Bosons with frustrated hopping on the diamond chain at filling 1

Each site of the infinite diamond chain (each hub A is linked to the next through two B sites, which share a rung) holds any number of bosons, n = b†b. An A site (1/3 of all) has 4 side bonds, and a B site has 2 side bonds and 1 rung bond.
H = Σ_side K_ij + Σ_rung K_ij + Σ u_i, with K_ij = b_i†b_j + h.c. and u = 8n(n − 1).
Bound e, the lowest energy per site at mean density ⟨n⟩ = 1.

Bounds and percentage ranges are rounded outwards (lower ends down, upper ends up). Gaps and other percentages come from the printed numbers.

Anderson's bound writes H as a sum of overlapping cluster Hamiltonians h, each at least its lowest level. A chemical potential handles the density: replacing u by v = u − 2n shifts e by −2. Each h conserves N = Σ n, so small N can be diagonalized (levels at or near the minimum are rounded down, to certified floors). For the tail of large N, h is bounded by a sum of one-site floors, since ±K_ij ≤ n_i + n_j.
A side bond, from A to B, has h = K₁₂ + ¼v₁ + (1/3)v₂. On |0, 2⟩, |1, 1⟩, |2, 0⟩ it is [4, √2, 0; √2, −7/6, √2; 0, √2, 3]. For N = 0…2 the lowest levels are 0, −1.587, −1.9122. For whole n the floor is 2n² − 3.5n ≥ 3n − 5 on A and (8/3)n² − (13/3)n ≥ 3n − 14/3 on B, so h ≥ 3N − 29/3, which is at least −0.6667 from N = 3 on.
A rung bond has h = K₁₂ + (1/3)(v₁ + v₂). On |0, 2⟩, |1, 1⟩, |2, 0⟩ it is [4, √2, 0; √2, −4/3, √2; 0, √2, 4]. For N = 0…2 the lowest levels are 0, −1.667, −2.0001. For whole n the floor is (8/3)n² − (13/3)n ≥ 3n − 14/3 on each end, so h ≥ 3N − 28/3, which is at least −0.3334 from N = 3 on.
So e ≥ 2 + 4/3 × (−1.9122) + 1/3 × (−2.0001) ≥ −1.217.

For the star of bonds around an A site, let h be 0.82u − 5.22n at the centre, plus the mean of 0.48u − 1.84n + 2.32K over its 4 side neighbours. For N = 0…9 the lowest levels are 0, −5.488, −6.432, −7.163, −7.682, −7.9392, −7.248, −6.185, −4.794, −3.031. For whole n the floor is 6.56n² − 14.1n ≥ 3n − 10.54 on the centre and 0.96n² − 2n ≥ 3n − 6.36 on each of 4 tips, so h ≥ 3N − 35.98, which is at least −5.98 from N = 10 on.
For the star of bonds around a B site, let h be 0.66u − 4.59n at the centre, plus the mean of 0.09u − 0.475n + 0.84K over its 2 side neighbours, plus 0.1u − 0.66n + 0.5K for its rung neighbour. For N = 0…9 the lowest levels are 0, −4.73, −5.537, −5.97, −6.233, −6.054, −5.642, −4.949, −3.98, −2.751. For whole n the floor is 5.28n² − 11.21n ≥ 1.5n − 7.43 on the centre, 0.36n² − 1.0175n ≥ 1.5n − 4.3125 on each of 2 tips and 0.8n² − 1.96n ≥ 1.5n − 3.72 on one tip, so h ≥ 1.5N − 19.775, which is at least −4.775 from N = 10 on.
The stars add up to H with u replaced by u − 6.17n, so e ≥ 6.17 + 1/3 × (−7.9392) + 2/3 × (−6.233) ≥ −0.632.

Trial states bound e from above. The best Gutzwiller product of one-site states that was found has n = 1. On-site energy 0 and hopping 0 give e ≤ 0.000. Products of clusters of 2 sites, holding 1/4 of the side bonds and 1/2 of the rung bonds, give −0.123. Matrix-product states of bond dimension 2, 4, 8 and 12 give −0.161, −0.315, −0.341 and −0.342.

In the table, a cluster's bonds first have equal weights within a class, each with its share of its ends. Then each u, n and bond gets its own weight. The chemical potential is optimized for every entry. Sectors up to the listed N (lower for a row's smaller clusters) are certified one by one. A double star is a bond and every bond that touches it. A star's rim is the bonds among its tips. 'With all neighbours' adds every adjacent site, and all bonds among them. An asterisk means that the tail's floor is reached, so a higher N could do better. Gaps from the reweighted bounds to −0.342 are relative to T = 0.628, the size of the hopping energy in the matrix-product state.
clusters | sites | N ≤ | states in the largest sector | e ≥ (equal) | e ≥ (reweighted) | gap | seconds
bonds | 2, 2 | 24 | 25 | −1.213 | −1.207 | 138% | 0.7
pairs of adjacent bonds of one class + rung bonds | 3, 3, 2 | 6 | 28 | −0.966 | −0.915 | 91% | 0.5
triangles | 3 | 6 | 28 | −0.575 | −0.575 | 37% | 0.06
two triangles on one bond | 4 | 8 | 165 | −0.429 | −0.429 | 14% | 0.1
stars | 5, 4 | 9 | 715 | −0.692 | −0.632 | 46% | 2
stars with their rims | 5, 4 | 9 | 715 | −0.451 | −0.396 | 8.6% | 1
double stars | 6, 4 | 11 | 4368 | −0.470 | −0.412* | 11% | 74
triangles with all neighbours | 6 | 11 | 4368 | −0.413 | −0.361* | 3.0% | 45
bonds with all neighbours | 6, 4 | 11 | 4368 | −0.424 | −0.362* | 3.2% | 51

For the triangles with all neighbours, leaving the weights of n, of u or of the bonds unoptimized gives −0.386, −0.401 or −0.409. With all weights free, also making equivalent sites agree on every P(n) up to n = 4 gives −0.358. Thus −0.358 ≤ e ≤ −0.342, and the Gutzwiller bound is too high by 54% to 58% of T.

With the hopping scaled by s, using reweighted stars with their rims:
s | e ≥ | Gutzwiller e ≤ | its largest |⟨b⟩|
1/4 | −0.026 | 0.000 | 0
1/2 | −0.103 | 0.000 | 0
3/4 | −0.227 | 0.000 | 0
5/4 | −0.606 | −0.010 | 0.40
3/2 | −0.852 | −0.120 | 0.66
2 | −1.439 | −0.562 | 0.84
As e is concave in s, the true hopping energy at s = 1 is at least (−0.852 + 0.342)/0.5 = −1.02 and at most (−0.342 + 0.103)/0.5 = −0.478.